Three bosons in a quartic double well, in one dimension

Three bosons (ħ = m = 1) move in the continuum on the whole line, in the potential v(x) = 0.02x⁴ − 0.04x². They have the Gaussian repulsion w(r) = 2 exp(−4r²). E is the lowest level, and E′ the second level.

Bounds, including those on v, orbital energies and Onsager's cost, are rounded outwards (lower ones down, upper ones up); a tiny safety margin can shift even round values. Gaps come from the printed numbers.

Cutting the line at ±6 with Neumann conditions can only lower E, and v ≥ 24.479 outside. With one, two or three particles out there, their repulsion dropped and the rest bounded as below, the energy is at least 0.541 + 24.479 = 25.020, 0.135 + 2 × 24.479 = 49.093 or 3 × 24.479 = 73.437. So a lower bound for |x| < 6 holds on the whole line, up to 25.020.

Inside the cuts, orbitals 1 to 5 have energies of at least 0.135, 0.539, 1.125, 1.805, 2.561. Dropping w gives E ≥ 3 × 0.135 = 0.405.

Onsager: w is positive definite, so the three particles with countercharges 0.5, 0.6 and 0.5 at −1.5, 0 and 1.5 have energy ≥ 0, self-terms included. In place of their repulsion, v gains 0.5w(|x + 1.5|) + 0.6w(|x|) + 0.5w(|x − 1.5|), at a cost of ½(3 + 0.5² + 0.6² + 0.5²)w(0) + 0.6w(1.5) + 0.25w(3) ≤ 3.861. The new levels inside the cuts give E ≥ 3 × 0.740 − 3.861 = −1.641, worse than dropping w.

A preliminary trial state gives E ≤ 1.24. Bazley's inequality w ≥ P[P(w + c)⁻¹P]⁻¹P − c holds for any projection P and shift c > 0. If P keeps the orbital products with energy under the cutoff 1.24 + 3c, all others stay at or above 1.24, and a finite matrix gives the bound. Projected singly, the pairs in the orbitals (1,1,1), even or odd under exchange, would trade means for harmonic means:
pair | number | ⟨w⟩ | 1/⟨1/(w + 0.2)⟩ − 0.2
(1,1) even | 3 | 0.430 | 0.100
First order is about 0.405 + 3 × 0.430 ≈ 1.695. The cutoff 1.84 keeps six states and gives 0.764. The best trial state's main configurations in the first eight orbitals have these uncertified weights.
orbitals | energy | in that matrix's lowest state | in the best trial state
(1,1,1) | 3 × 0.135 = 0.405 | 0.9490 | 0.7439
(1,1,3) | 2 × 0.135 + 1.125 = 1.395 | 0.0246 | 0.1183
(1,2,2) | 0.135 + 2 × 0.539 = 1.213 | 0.0264 | 0.1138
(1,3,3) | 0.135 + 2 × 1.125 = 2.385 | left out | 0.0044
(1,4,4) | 0.135 + 2 × 1.805 = 3.745 | left out | 0.0030
(2,2,5) | 2 × 0.539 + 2.561 = 3.639 | left out | 0.0027
(2,3,4) | 0.539 + 1.125 + 1.805 = 3.469 | left out | 0.0025
all others | – | under 0.0005 | 0.0114

Rayleigh–Ritz with walls at ±6 gives upper bounds, and gaps are relative to w's effect, 0.821.
c | cutoff | Neumann states | lower | upper | gap | time
0.2 | 1.84 | 6 | 0.76 | 1.32 | 68% | 40 ms
0.7 | 3.34 | 15 | 1.03 | 1.31 | 34% | 40 ms
1.5 | 5.74 | 44 | 1.164 | 1.246 | 10% | 50 ms
3 | 10.24 | 131 | 1.209 | 1.232 | 2.8% | 60 ms
5 | 16.24 | 335 | 1.2221 | 1.2270 | 0.60% | 0.11 s
10 | 31.24 | 1333 | 1.22546 | 1.22565 | 0.023% | 1.0 s
So 1.22546 ≤ E ≤ 1.22565. The trial state has ⟨Σw⟩ ≈ 0.521 and largest natural occupations 2.683, 0.240, 0.059, 0.013.

The same method encloses the other states.
state | bound without w (inside the cuts) | main orbitals and weight | lower | upper | minus E
second level | 0.809 | (1,1,2), 72% | 1.77328 | 1.77353 | [0.54763, 0.54807]
third level | 1.213 | (1,2,2), 47% | 2.20594 | 2.20624 | [0.98029, 0.98078]

Other repulsions give:
w | E | E′ − E
0.2 exp(−4r²) | [0.52983, 0.52988] | [0.42230, 0.42243]
0.5 exp(−4r²) | [0.68967, 0.68991] | [0.44906, 0.44962]
exp(−4r²) | [0.90758, 0.90821] | [0.48793, 0.48927]
3 exp(−4r²) | [1.4452, 1.4467] | [0.5894, 0.5926]